One proton and six neutrons in the 0g9/2 shell with a Gaussian force: bounds on the lowest I = 17/2, T = 5/2 level

One proton and six neutrons occupy one j = 9/2 orbit, a finite basis of 20 states, as in the simplest model of ⁸⁷Nb on a ⁸⁰Zr core. In MeV,
H = −2 n₀ − 1.85 n₁ − 1.62 n₂ − 1.38 n₃ − 1.17 n₄ − 1.03 n₅ − 0.94 n₆ − 0.94 n₇ − 1.04 n₈ − 1.58 n₉,
where n_J counts the pairs of angular momentum J = 0, …, 9 (isospin 1 for even J, 0 for odd). The pair energies come, scaled and rounded, from an attraction ∝ exp(−r²/μ²) that is the same in all partial waves, with μ = 1.5 in units of the oscillator length. Bound E, the lowest of the twelve levels with total spin I = 17/2 and isospin T = 5/2.

Bounds are rounded outwards (lower ones down, upper ones up), and the certificate's collected terms down. Gaps and percentages come from the printed numbers.

⟨H⟩ depends only on the mean n_J ≥ 0, so minimizing it under any conditions that every state obeys bounds E from below. There are 7·6/2 = 21 pairs, so E ≥ 21·(−2) = −42. Written as a sum over pairs, T² fixes Y = n₀ + n₂ + n₄ + n₆ + n₈ at T(T + 1)/2 + 3·7·5/8 = 35/2. Likewise I² fixes X = 2 n₁ + 6 n₂ + 12 n₃ + 20 n₄ + 30 n₅ + 42 n₆ + 56 n₇ + 72 n₈ + 90 n₉ at I(I + 1) + 7·5·j(j + 1) = 323/4 + 3465/4 = 947. These sum rules give −32.11, at n₀ = 157/18, n₈ = 79/9 and n₉ = 7/2.

The square of the rank-k multipole operator (k = 2, …, 9) can't be negative. Recoupled into pairs, it is G_k = 7 + 2 Σ R_k(J) n_J ≥ 0, with R_k(J) = −10(−1)^J{9/2 9/2 J; 9/2 9/2 k} (a 6j symbol). The isovector one (k ≥ 1) is G′_k = 21 + 2 (Σ_(J even) − 3 Σ_(J odd)) R_k(J) n_J ≥ 0. The SO(5) quasi-spin Casimir gives n₀ = [(7 − v)(19 − v)/4 + t(t + 1) − 35/4]/10 at seniority v and reduced isospin t. State counting allows (v, t) = (3, 3/2), (3, 1/2), (5, 5/2) and (5, 3/2), with n₀ = 11/10, 4/5, 7/10 and 1/5, so 1/5 ≤ n₀ ≤ 11/10.

Of these 19 inequalities the minimum violates eight. Each step imposes the violated one that raises the bound most. Only the closest runners-up are named, and bounds come from the unrounded minima.
1. G₃ = 7 − (6006 n₀ + 4550 n₁ + 2093 n₂ − 555 n₃ − 2429 n₄ − 2709 n₅ − 1120 n₆ + 1568 n₇ + 2940 n₈ − 1764 n₉)/3003 is −17.0 there. Imposing G₃ ≥ 0 gives E ≥ −28.32, at n₀ ≈ 3.87, n₄ ≈ 6.72, n₈ ≈ 6.91 and n₉ = 7/2. In its place, n₀ ≤ 11/10 would give −29.61, G₉ (which was −10) would give −29.80 and G₅ (which was −14) would give −30.35.
2. G₉ = 7 − (92378 n₀ − 75582 n₁ + 50388 n₂ − 27132 n₃ + 11628 n₄ − 3876 n₅ + 969 n₆ − 171 n₇ + 19 n₈ − n₉)/46189 is −2.43 there. Imposing G₉ ≥ 0 gives E ≥ −27.80, at n₁ ≈ 0.318, n₂ ≈ 5.98, n₄ ≈ 3.95, n₈ ≈ 7.57 and n₉ ≈ 3.18. In its place, G′₁ (which was −5.6) would give −27.89, n₀ ≤ 11/10 would give −28.18 and G₅ (which was −3.5) would give −28.26.
3. G₄ = 7 + (2574 n₀ + 1534 n₁ + 39 n₂ − 1041 n₃ − 1051 n₄ − 51 n₅ + 984 n₆ + 664 n₇ − 1116 n₈ + 324 n₉)/1287 is −1.43 there. Imposing G₄ ≥ 0 gives E ≥ −27.77, at n₀ ≈ 1.15, n₁ ≈ 0.402, n₂ ≈ 3.73, n₄ ≈ 5.06, n₈ ≈ 7.55 and n₉ ≈ 3.10. In its place, G′₁ (which was −1.1) would give −27.78.
4. Imposing n₀ ≤ 11/10 gives E ≥ −27.77, at n₀ = 11/10, n₁ ≈ 0.398, n₂ ≈ 3.84, n₄ ≈ 4.98, n₆ ≈ 0.0391, n₈ ≈ 7.54 and n₉ ≈ 3.10.
Now all 19 hold. For a certificate, subtract the conditions with rounded multipliers, collect terms, and give all 21 pairs the lowest coefficient:
H ≥ H − 0.1294 G₃ − 0.2718 G₉ − 0.06221 G₄ − 0.05265 (11/10 − n₀) − 0.9149 (Y − 35/2) − 0.005696 (X − 947)
≥ 18.1030 − 2.1843 n₀ − 2.1843 n₁ − 2.1843 n₂ − 1.5817 n₃ − 2.1843 n₄ − 1.3380 n₅ − 2.1843 n₆ − 1.2246 n₇ − 2.1843 n₈ − 2.1844 n₉
≥ 18.1030 − 21·2.1844 ≥ −27.77.
Leaving out one group at a time, the linear program falls to −29.41 without the odd-rank G_k, to −27.78 without the even-rank G_k and by just 0.003 (before rounding) without seniority, and can spare the G′_k.

Trial states in this sector bound E from above. The best I = 17/2, T = 5/2 vector in 50 determinants (20 ms), with n_J ≈ 0.41, 0.41, 3.20, 0.36, 3.20, 0.32, 3.89, 0.60, 6.79, 1.81, gives E ≤ −25.48. (A state of greatest G₂ does as well, to two decimals.) The best vector's excess of 2.29 MeV over −27.77 comes from the certificate's terms (multiplier times value in the unrounded state), led by 0.2718·2.71 for G₉ (32%), 0.9598·0.598 for n₇ (25%), 0.8464·0.321 for n₅ (12%), 0.1294·1.81 for G₃ (10%) and 0.6027·0.362 for n₃ (10%).

For O of the form a†a†a† (T1) or a†a†a (T2), the three-body terms of O†O + OO† ≥ 0 cancel, which leaves 49 matrix conditions on the n_J, of size ≤ 10. Step 4 violates 14, above all T2 at rank 3/2 and isospin 1/2. That one implies 36 n₀ + 20 n₁ + 3 n₂ + n₃ + 4 n₄ + 30 n₅ + 87 n₆ + 25 n₇ − 55 n₈ + 35 n₉ ≥ 0, where step 4 has −224, and this cut alone gives −27.54. With all 49, a minimum (uncertified) has n_J ≈ 1.07, 0.51, 3.00, 0.41, 3.49, 0.00, 3.12, 0.01, 6.81, 2.57.
conditions | E ≥ | gap | time
sum rules | −32.11 | 498% | <1 ms
linear program | −27.77 | 172% | 3 ms
+ T1 | −27.76 | 171% | 30 ms
+ T2 | −26.70 | 92% | 80 ms
Gaps to the upper bound are shares of the 1.33 MeV of binding below −24.15, the mean energy of all T = 5/2 states. So −26.70 ≤ E ≤ −25.48 MeV, with the lower bound from the T2 row, whose own certificate isn't printed.

Nearby spins have these numbers of levels, two lower bounds and upper bound.
I | levels | linear program | + T1, T2 | E ≤
9/2 | 14 | −28.07 | −27.13 | −26.05
11/2 | 14 | −28.01 | −27.02 | −25.59
13/2 | 14 | −27.94 | −26.93 | −25.70
15/2 | 13 | −27.86 | −26.83 | −25.40
17/2 | 12 | −27.77 | −26.70 | −25.48
19/2 | 10 | −27.59 | −26.50 | −25.13
21/2 | 8 | −27.47 | −26.31 | −25.16
23/2 | 6 | −27.26 | −26.09 | −24.82
The lowest T = 5/2 level lies at or below −26.05. Run on all 17 possible spins, listed or not, the linear program leaves I ≤ 31/2 for it, the least bound among the rest being −25.88 at I = 33/2. Adding T1 and T2 leaves I ≤ 23/2, the least bound among the rest being −25.88 at I = 33/2, where only the linear program was run.